The magnetization curve of the spin-½ Heisenberg chain of corner-sharing pentagons

Each cell n ∈ ℤ has spins aₙ, bₙ, cₙ and dₙ of length ½ (ħ = 1), and

H = H₀ − h Sᶻ_total, with H₀ = Σₙ [aₙ·bₙ + bₙ·dₙ + dₙ·aₙ₊₁ + 0.5 (aₙ·cₙ + cₙ·aₙ₊₁)].

Bound M, the ground state's Sᶻ per cell, for h ≥ 0.

Bounds on energies, M and h are rounded outwards (lower ones down, upper ones up). Widths come from the printed bounds.

Let e(h) be the ground-state energy per cell. At h = 1.8, the translates of

K = 0.75 a₁·b₁ + 0.25 a₂·b₂ + b₁·d₁ + d₁·a₂ + 0.5 a₁·c₁ + 0.5 c₁·a₂ − 0.75 aᶻ₁ − 1.05 aᶻ₂ − 1.5 bᶻ₁ − 0.3 bᶻ₂ − 1.8 cᶻ₁ − 1.8 dᶻ₁

add up to H. The lowest sectors of K begin at −2.488 for total Sᶻ = 0 (20 states), −2.8811 for 1 (15), −2.872 for 2 (6) and −2.6 for 3 (1). So e(1.8) ≥ −2.882.

Below, L ≤ e comes in the same way from clusters of up to ten spins, with the best added operator that cancels between translates. These are separate certificates, which are not printed, and L(1.8) = −2.8608 improves on the bound from K. A matrix-product state with ⟨H₀⟩ ≤ ε and magnetization m (both rounded safely) gives e ≤ U = ε − hm, rounded up. Reversing all spins shows that M ≥ 0 for h > 0. A ground state at h is a trial state at h′, so (h′ − h)M ≤ U(h) − L(h′), and the best h′ on each side gives the last column. A cluster certificate proves M = 2 for h > 2.208.

h | ε | m | U | L | proved M
0 | −1.4202 | 0.0877 | −1.4202 | −1.451 | within ±0.54
0.2 | −1.4043 | 0.4845 | −1.5012 | −1.53 | 0.25 to 0.64
0.4 | −1.3774 | 0.5739 | −1.6069 | −1.636 | 0.38 to 0.73
0.6 | −1.3294 | 0.6697 | −1.7312 | −1.757 | 0.50 to 0.82
0.8 | −1.2449 | 0.7893 | −1.8763 | −1.895 | 0.60 to 0.93
1 | −1.0584 | 1 | −2.0584 | −2.0615 | 0.81 to 1.01
1.2 | −1.0584 | 1 | −2.2584 | −2.2606 | 0.984 to 1.004
1.4 | −1.0584 | 1 | −2.4584 | −2.4604 | 0.992 to 1.006
1.6 | −1.0584 | 1 | −2.6584 | −2.6605 | 0.994 to 1.012
1.8 | −1.0584 | 1 | −2.8584 | −2.8608 | 0.99 to 1.23
2 | −0.3811 | 1.3553 | −3.0917 | −3.103 | 1.15 to 1.56
2.2 | 0.7052 | 1.8662 | −3.4004 | −3.4026 | 1.48 to 1.998
2.4 | 1 | 2 | −3.8 | −3.8 | 2

The trial energy −1.0584 − h exceeds L(1) by at most 0.0031 and L(1.8) by at most 0.0024, so 1 − 0.0031/(h − 1) ≤ M ≤ 1 + 0.0024/(1.8 − h) in between. For 1.2 ≤ h ≤ 1.6, this keeps M within 0.984 to 1.012, where 1 is 1/2 of saturation. The trial state at h = 1 has, averaged over n, ⟨aᶻₙ⟩ = −0.153, ⟨bᶻₙ⟩ = 0.336, ⟨cᶻₙ⟩ = 0.481, ⟨dᶻₙ⟩ = 0.336, ⟨aₙ·bₙ⟩ = −0.465, ⟨bₙ·dₙ⟩ = 0.027, ⟨dₙ·aₙ₊₁⟩ = −0.465, ⟨aₙ·cₙ⟩ = −0.155 and ⟨cₙ·aₙ₊₁⟩ = −0.155.

At h = 1.4, the rows 1 and 1.8 give (−2.0615 + 2.4584)/0.4 ≤ M ≤ (−2.4584 + 2.8608)/0.4. That interval depends on the cluster (a run of sites in the order a₁, b₁, c₁, d₁, a₂, …) as follows. The row a₁…b₂ beats the −2.882 of K on the same cluster, because K has only simple weights and no other added operator.

best of up to three clusters of each length, by the sum of both L | L(1) | L(1.8) | M(1.4) | width, as a part of saturation | time
a₁…a₂ | −2.301 | −2.895 | 0.39 to 1.10 | 36% | 0.06 s
a₁…b₂ | −2.13 | −2.875 | 0.82 to 1.05 | 12% | 0.09 s
b₁…d₂ | −2.094 | −2.896 | 0.91 to 1.10 | 9.5% | 0.1 s
a₁…d₂ | −2.073 | −2.872 | 0.963 to 1.034 | 3.6% | 0.3 s
b₁…b₃ | −2.0628 | −2.8645 | 0.989 to 1.016 | 1.4% | 1 s
first table (up to 10 spins) | −2.0615 | −2.8608 | 0.992 to 1.006 | 0.70% | 8 s

The rounded table can't prove an exactly flat plateau, but it limits how wide one can be. A state of magnetization M has ⟨H₀⟩ ≥ L + hM for every row of the first table. To be a ground state it must lie at or below every trial energy, which is possible only between the fields listed here for chosen values of M.

M | ⟨H₀⟩ ≥ | lowest h | highest h
0 | −1.451 | 0 | (−1.4043 + 1.451)/0.4845 ≤ 0.10
1 | −1.0604 | (−1.0604 + 1.2449)/(1 − 0.7893) ≥ 0.87 | (−0.3811 + 1.0604)/(1.3553 − 1) ≤ 1.92